Ground-state phase diagram of the Ising model on the star lattice

The infinite star lattice has sites (0,−5), (−5,0), (5,0), (3,1), (1,3), (0,5), repeated with periods (4,4) and (−4,8), with metric R² = x² + xy + y². Each site has a spin σ = ±1, and H = Σ J σᵢσⱼ + Σ Y σᵢσⱼσₖσₗ, counting each pair once, with couplings labelled by symmetry class. Y acts on every image of the 4-site cluster (5,0), (3,1), (1,3), (0,5) (1 per site).

class | R² | example | pairs per site
1 | 3 | (5,0) to (3,1) | 1
2 | 4 | (3,1) to (1,3) | 1/2
4 | 25 | (5,0) to (0,5) | 1

Bound the ground-state energy per site, E₀, for all real J₁, J₂, J₄ and Y.

With spatial averages C = ⟨σᵢσⱼ⟩ and U = ⟨σᵢσⱼσₖσₗ⟩, the energy per site is E = J₁C₁ + (1/2)J₂C₂ + J₄C₄ + YU. An inequality that holds in every state of a small cluster can be averaged over all the cluster's symmetry images. That makes it a linear constraint on these moments in any configuration, periodic or not. Below, a, b, c, … are the values on a cluster's sites, in order, and brackets give the classes of their pairs.

On the equilateral triangle a (4,−1), b (5,0), c (3,1) [all pairs in class 1], ⟨(a+b+c)²⟩ = 3 + 6C₁ ≥ 1, as the sum is odd, so L₁ = 1 + 3C₁ ≥ 0.
On the 4-site cluster a (5,0), b (3,1), c (1,3), d (0,5), add these lines, whose means follow the arrows:
  −(ab + cd) → −2C₁
  abcd → U
Over 2⁴ states the least sum is −1, so L₂ = 1 − 2C₁ + U ≥ 0.
On the sites of L₂, add:
  −bc → −C₂
  −ad → −C₄
  abcd → U
Over 2⁴ states the least sum is −1, so L₃ = 1 − C₂ − C₄ + U ≥ 0.
On the sites of L₂, add:
  −bc → −C₂
  ad → C₄
  −abcd → −U
Over 2⁴ states the least sum is −1, so L₄ = 1 − C₂ + C₄ − U ≥ 0.
On the sites of L₂, add:
  bc → C₂
  −ad → −C₄
  −abcd → −U
Over 2⁴ states the least sum is −1, so L₅ = 1 + C₂ − C₄ − U ≥ 0.
On the sites of L₂, add:
  bc → C₂
  ad → C₄
  abcd → U
Over 2⁴ states the least sum is −1, so L₆ = 1 + C₂ + C₄ + U ≥ 0.
On the sites of L₂, add:
  ab + cd → 2C₁
  abcd → U
Over 2⁴ states the least sum is −1, so L₇ = 1 + 2C₁ + U ≥ 0.
On a (1,−4), b (−4,1), c (3,1), d (−4,3), e (1,3), add:
  −bd − 2ce → −3C₂
  2de + ab → 3C₄
  ac − cd → 0, in a further class 7, with R² = 39
Over 2⁵ states the least sum is −4, so L₈ = 4 − 3C₂ + 3C₄ ≥ 0.
On the sites of L₈, add:
  2ce + bd → 3C₂
  −ab − 2de → −3C₄
  ac − cd → 0, in class 7
Over 2⁵ states the least sum is −4, so L₉ = 4 + 3C₂ − 3C₄ ≥ 0.
On a (0,−5), b (5,−5), c (1,−4), d (3,−4), e (−1,−3), f (4,−3), g (−3,−1), k (4,−1), l (−5,0), m (5,0), o (−4,1), p (3,1), r (−4,3), s (1,3), t (−3,4), u (−1,4), v (−5,5), w (0,5), add:
  2(abcd + aegl + bfkm + lorv + mpsw + tuvw) + cdef + cego + dfkp + gort + kpsu + rstu → 18U
Over 2¹⁸ states the least sum is −14, so L₁₀ = 7 + 9U ≥ 0.

These enclose a polytope with 20 vertices. As E is linear, its least value at a vertex bounds E₀ from below.

vertex | k with Lₖ = 0 | C₁ | C₂ | C₄ | U | E
I | 2, 3, 4, 5 | 1 | 1 | 1 | 1 | (2J₁ + J₂ + 2J₄ + 2Y)/2
II | 2, 4, 5, 6 | 1 | −1 | −1 | 1 | (2J₁ − J₂ − 2J₄ + 2Y)/2
III | 1, 3, 4, 7, 8 | −1/3 | 1 | −1/3 | −1/3 | (3J₂ − 2J₁ − 2J₄ − 2Y)/6
IV | 1, 5, 6, 7, 9 | −1/3 | −1 | 1/3 | −1/3 | (2J₄ − 2J₁ − 3J₂ − 2Y)/6
V | 2, 3, 4, 8 | 1/3 | 1 | −1/3 | −1/3 | (2J₁ + 3J₂ − 2J₄ − 2Y)/6
VI | 2, 5, 6, 9 | 1/3 | −1 | 1/3 | −1/3 | (2J₁ − 3J₂ + 2J₄ − 2Y)/6
VII | 1, 4, 6, 7, 8 | −1/3 | 1/3 | −1 | −1/3 | (J₂ − 2J₁ − 6J₄ − 2Y)/6
VIII | 1, 3, 5, 7, 9 | −1/3 | −1/3 | 1 | −1/3 | (6J₄ − 2J₁ − J₂ − 2Y)/6
IX | 2, 6, 8, 10 | 1/9 | 5/9 | −7/9 | −7/9 | (2J₁ + 5J₂ − 14J₄ − 14Y)/18
X | 2, 3, 9, 10 | 1/9 | −5/9 | 7/9 | −7/9 | (2J₁ − 5J₂ + 14J₄ − 14Y)/18
XI | 1, 3, 4, 5 | −1/3 | 1 | 1 | 1 | (3J₂ + 6J₄ + 6Y − 2J₁)/6
XII | 1, 4, 5, 6 | −1/3 | −1 | −1 | 1 | (6Y − 2J₁ − 3J₂ − 6J₄)/6
XIII | 2, 4, 6, 8 | 1/3 | 1/3 | −1 | −1/3 | (2J₁ + J₂ − 6J₄ − 2Y)/6
XIV | 2, 3, 5, 9 | 1/3 | −1/3 | 1 | −1/3 | (2J₁ − J₂ + 6J₄ − 2Y)/6
XV | 2, 3, 8, 10 | 1/9 | 7/9 | −5/9 | −7/9 | (2J₁ + 7J₂ − 10J₄ − 14Y)/18
XVI | 2, 6, 9, 10 | 1/9 | −7/9 | 5/9 | −7/9 | (2J₁ − 7J₂ + 10J₄ − 14Y)/18
XVII | 3, 7, 8, 10 | −1/9 | 7/9 | −5/9 | −7/9 | (7J₂ − 2J₁ − 10J₄ − 14Y)/18
XVIII | 6, 7, 8, 10 | −1/9 | 5/9 | −7/9 | −7/9 | (5J₂ − 2J₁ − 14J₄ − 14Y)/18
XIX | 3, 7, 9, 10 | −1/9 | −5/9 | 7/9 | −7/9 | (14J₄ − 2J₁ − 5J₂ − 14Y)/18
XX | 6, 7, 9, 10 | −1/9 | −7/9 | 5/9 | −7/9 | (10J₄ − 2J₁ − 7J₂ − 14Y)/18

Periodic structures realize these:
I: σ = +1 everywhere.
II: σ = −1 only where x − y ≡ 1 mod 3 (6-site cell).
III: σ = −1 only where x + y ≡ 0 mod 2 (6-site cell).
IV: σ = −1 only where x + 2y ≡ 1, 2 mod 6 (6-site cell).
V: σ = +1 only where x − y ≡ 1, 3 mod 8 (12-site cell).
VI: σ = −1 only where x − y ≡ 1, 2, 7 mod 8 (12-site cell).
VII: σ = −1 only where x − y ≡ 1, 2, 3 mod 8 (12-site cell).
VIII: σ = −1 only where x + y ≡ 0, 3, 5 mod 8 (12-site cell).
IX: σ = +1 only where 8x + y ≡ 1, 4, 7, 17, 20, 23, 29, 31 mod 36 (18-site cell).
X: σ = −1 only where 8x + y ≡ 1, 4, 5, 11, 16, 17, 31, 32, 35 mod 36 (18-site cell).
XI: σ = +1 only where x ≡ 0, 5, 7 mod 12 (18-site cell).
XII: σ = −1 only at (3,−4), (−1,−3), (4,−1), (7,0), (−4,1), (1,3), (−3,4), (0,5), (5,7), with periods (12,0), (0,12) (18-site cell).
XIII: σ = −1 only where x − y ≡ 2, 5, 17, 19, 31, 34, 38, 46 mod 48 (24-site cell).
XIV: σ = −1 only where x − y ≡ 2, 5, 7, 10, 17, 22, 38, 43 mod 48 (24-site cell).
XV: σ = −1 only at (1,−9), (−1,−8), (5,−5), (4,−3), (−8,−1), (4,−1), (−7,0), (−5,0), (−9,1), (3,1), (1,3), (−3,4), (−1,4), (9,4), (0,5), (7,5), (0,7), (4,9), with periods (12,−12), (12,12) (36-site cell).
XVI: σ = −1 only at (−1,−8), (0,−5), (5,−5), (3,−4), (−1,−3), (4,−3), (−7,0), (5,0), (3,1), (8,1), (−4,3), (1,3), (−1,4), (0,7), (5,7), (1,8), (−1,9), (4,9), with periods (12,−12), (12,12) (36-site cell).
XVII: σ = +1 only at (1,−9), (5,−5), (−1,−3), (−3,−1), (9,−1), (−7,0), (−5,0), (−9,1), (3,1), (1,3), (0,5), (7,5), (0,7), (−1,9), with periods (12,−12), (12,12) (36-site cell).
XVIII: σ = +1 only at (1,−9), (5,−5), (−1,−3), (−8,−1), (9,−1), (−7,0), (−5,0), (−9,1), (3,1), (1,3), (−3,4), (−1,4), (0,5), (7,5), (0,7), (4,9), with periods (12,−12), (12,12) (36-site cell).
XIX: σ = −1 only at (−1,−8), (0,−7), (3,−4), (−1,−3), (4,−3), (−8,−1), (−3,−1), (−5,0), (7,0), (3,1), (8,1), (−4,3), (1,3), (−3,4), (−5,5), (0,5), (7,5), (1,8), with periods (12,−12), (12,12) (36-site cell).
XX: σ = −1 only at (−1,−8), (0,−7), (3,−4), (−1,−3), (4,−3), (−5,0), (7,0), (3,1), (8,1), (−4,3), (1,3), (−1,4), (−5,5), (0,5), (7,5), (1,8), (−1,9), (4,9), with periods (12,−12), (12,12) (36-site cell).

As all 20 are realized, the bound is always exact. A realized vertex is a ground state wherever no adjacent vertex (in brackets) is lower, for example:
XVIII: 4Y ≥ 2J₁ + J₂ + 2J₄ (VII), J₁ ≥ 0 (IX), J₂ + 2J₄ ≥ 0 (XVII), 2J₄ ≥ J₂ (XX).
XIX: J₂ + 2J₄ + 4Y ≥ 2J₁ (VIII), J₁ ≥ 0 (X), J₂ ≥ 2J₄ (XVII), J₂ + 2J₄ ≤ 0 (XX).
XX: 4Y ≥ 2J₁ + J₂ + 2J₄ (IV), J₁ ≥ 0 (XVI), J₂ ≥ 2J₄ (XVIII), J₂ + 2J₄ ≥ 0 (XIX).

The last table starts from the box in which each moment has its own range, and admits the Lₖ by cluster size. It counts the region's vertices and those that a structure realizes. The searches whose results were kept took 1 s.

inequalities | vertices | realized | relative volume
none | 16 | 2 | 7.63
up to 3 sites | 16 | 4 | 5.09
up to 4 sites | 10 | 8 | 1.02
up to 5 sites | 14 | 12 | 1.005
up to 18 sites | 20 | 20 | 1.000